A particle in a floor plan of 13 rectangles

· A · · ·
· B C D ·
E F G H I
J K L M ·

The columns are 2, 3, 2, 4 and 3 wide, and the rows, from the top, 2, 3, 2 and 3 high. Bound the lowest eigenvalue λ of the continuum −∇² in the lettered region, with ψ = 0 on its walls. Where is the coarse lower bound's slack?

Bounds are rounded outwards (lower ones down, upper ones up). Gaps come from the printed bounds.

Enlarging the region lowers λ, so the enclosing 14×10 box gives λ ≥ π²(1/196 + 1/100) ≥ 0.1490. Rounding it into a disc of the same area 94 also lowers it (Faber–Krahn), so λ ≥ 2.4048²π/94 ≥ 0.1932. Along a wall-to-wall chord of length ℓ, the kinetic energy is at least π²/ℓ² per unit probability. Summed over the axis-parallel chords through a point, 1/ℓ² is 1/196 + 1/100 = 37/2450 in F; 1/121 + 1/100 = 221/12100 in K; 1/196 + 1/64 = 65/3136 in G and H; 1/100 + 1/81 = 181/8100 in B; 1/121 + 1/64 = 185/7744 in L and M; 1/81 + 1/64 = 145/5184 in C and D; and no less in A, E, I and J. So λ ≥ 37π²/2450 ≥ 0.1490.

The inscribed 9×8 rectangle BCDFGHKLM gives λ ≤ 145π²/5184 ≤ 0.2761. A better trial state mixes the normalized ground states of two rectangles, each extended by zero: u₁ on BCDFGHKLM (9×8, level 0.2761) and u₂ on EFGHJKLM (11×5, level 0.4764). Where they overlap, (∫uᵢuⱼ, ∫∇uᵢ·∇uⱼ) is (0.718, 0.170) for u₁u₂. These are rounded to the safe side, and ψ = 20u₁ + 3u₂ has ∫ψ² ≥ 495.16 and ∫|∇ψ|² ≤ 135.1276, so λ ≤ 0.2729.

Hersch's method gives each shared edge its own number p, and adds p∫ψ² over that edge to the energy on one side and −p∫ψ² on the other, which changes nothing in total. Each rectangle then separates into intervals with these Robin coefficients at their ends (∞ at walls), and λ is at least the lowest rectangle's level. The table gives each interval's two coefficients and its ground state, with rounded constants and coordinates measured within the rectangle, and adds up the exact levels, each rounded down.

rectangle | x ends: ground state | y ends: ground state | level ≥
A | (∞, ∞): sin(πx/3) | (−0.97, ∞): sinh(0.923(2−y)) | 1.0966 − 0.8516 = 0.2450
B | (∞, −0.053): sin(0.488x) | (−0.24, 0.97): sin(0.0780(3−y) + 0.080) | 0.2376 + 0.0060 = 0.2436
C | (0.053, 0.083): cos(0.257x − 0.20) | (−0.133, ∞): sin(0.422(3−y)) | 0.0662 + 0.1778 = 0.2440
D | (−0.083, ∞): sin(0.331(4−x)) | (−0.187, ∞): sin(0.366(3−y)) | 0.1097 + 0.1341 = 0.2438
E | (∞, −0.772): sinh(0.675x) | (0.086, ∞): sin(0.837(2−y)) | −0.4552 + 0.6999 = 0.2447
F | (0.772, −0.119): sin(0.273x + 0.34) | (0.124, 0.24): cos(0.411y − 0.29) | 0.0746 + 0.1688 = 0.2434
G | (0.119, 0.102): cos(0.326x − 0.35) | (0.155, 0.133): cos(0.370y − 0.40) | 0.1064 + 0.1372 = 0.2436
H | (−0.102, 1.491): sin(0.255(4−x) + 0.17) | (0.193, 0.187): cos(0.423y − 0.43) | 0.0651 + 0.1785 = 0.2436
I | (−1.491, ∞): sinh(1.49(3−x)) | (∞, ∞): sin(πy/2) | −2.2220 + 2.4674 = 0.2454
J | (∞, −0.48): sin(0.173x) | (∞, −0.086): sin(0.462y) | 0.0297 + 0.2137 = 0.2434
K | (0.48, −0.096): sin(0.242x + 0.47) | (∞, −0.124): sin(0.430y) | 0.0585 + 0.1849 = 0.2434
L | (0.096, 0.075): cos(0.288x − 0.32) | (∞, −0.155): sin(0.401y) | 0.0830 + 0.1604 = 0.2434
M | (−0.075, ∞): sin(0.338(4−x)) | (∞, −0.193): sin(0.359y) | 0.1143 + 0.1290 = 0.2433

Hence λ ≥ 0.2433, set by M. Subdividing tightens this. Each row below uses the optimal p on its grid for the lower bound, and Rayleigh–Ritz with piecewise biquadratic functions for the upper one. Graded parts grow as 1:3:5:… from both ends.

parts per side | numbers p | functions | lower | upper | gap/upper | time
1 | 17 | 35 | 0.2436 | 0.2537 | 4.0% | 7 ms
2 equal | 86 | 173 | 0.2463 | 0.2519 | 2.2% | 20 ms
4 equal | 380 | 761 | 0.2486 | 0.2514 | 1.1% | 40 ms
8 equal | 1592 | 3185 | 0.2498 | 0.2512 | 0.56% | 0.1 s
8 graded | 1592 | 3185 | 0.25042 | 0.25101 | 0.24% | 0.1 s
16 graded | 6512 | 13025 | 0.25081 | 0.25098 | 0.068% | 0.8 s

The certificate's 0.2433 closes 87% of the gap between Faber–Krahn's 0.1932 and the upper bound 0.25098.

With undivided rectangles, the best p makes all 13 levels equal, and their Lagrange multipliers act as probabilities. On the best trial state the 13 inequalities have a total slack of 0.25098 − 0.2436 ≈ 0.0074. The shares, uncertified, are:

rectangle | multiplier | trial probability | slack
G | 17.4% | 18.1% | 0.9%
H | 15.8% | 15.9% | 20.9%
F | 13.3% | 12.8% | 36.3%
L | 9.6% | 10.2% | 0.1%
C | 10.3% | 10.0% | 3.5%
M | 8.2% | 8.6% | 2.0%
D | 8.3% | 8.5% | 1.9%
K | 8.4% | 8.4% | 2.0%
B | 7.1% | 6.4% | 23.3%
J | 0.7% | 0.6% | 0.4%
E | 0.6% | 0.4% | 4.4%
A | 0.2% | 0.1% | 2.8%
I | 0.1% | <0.1% | 1.5%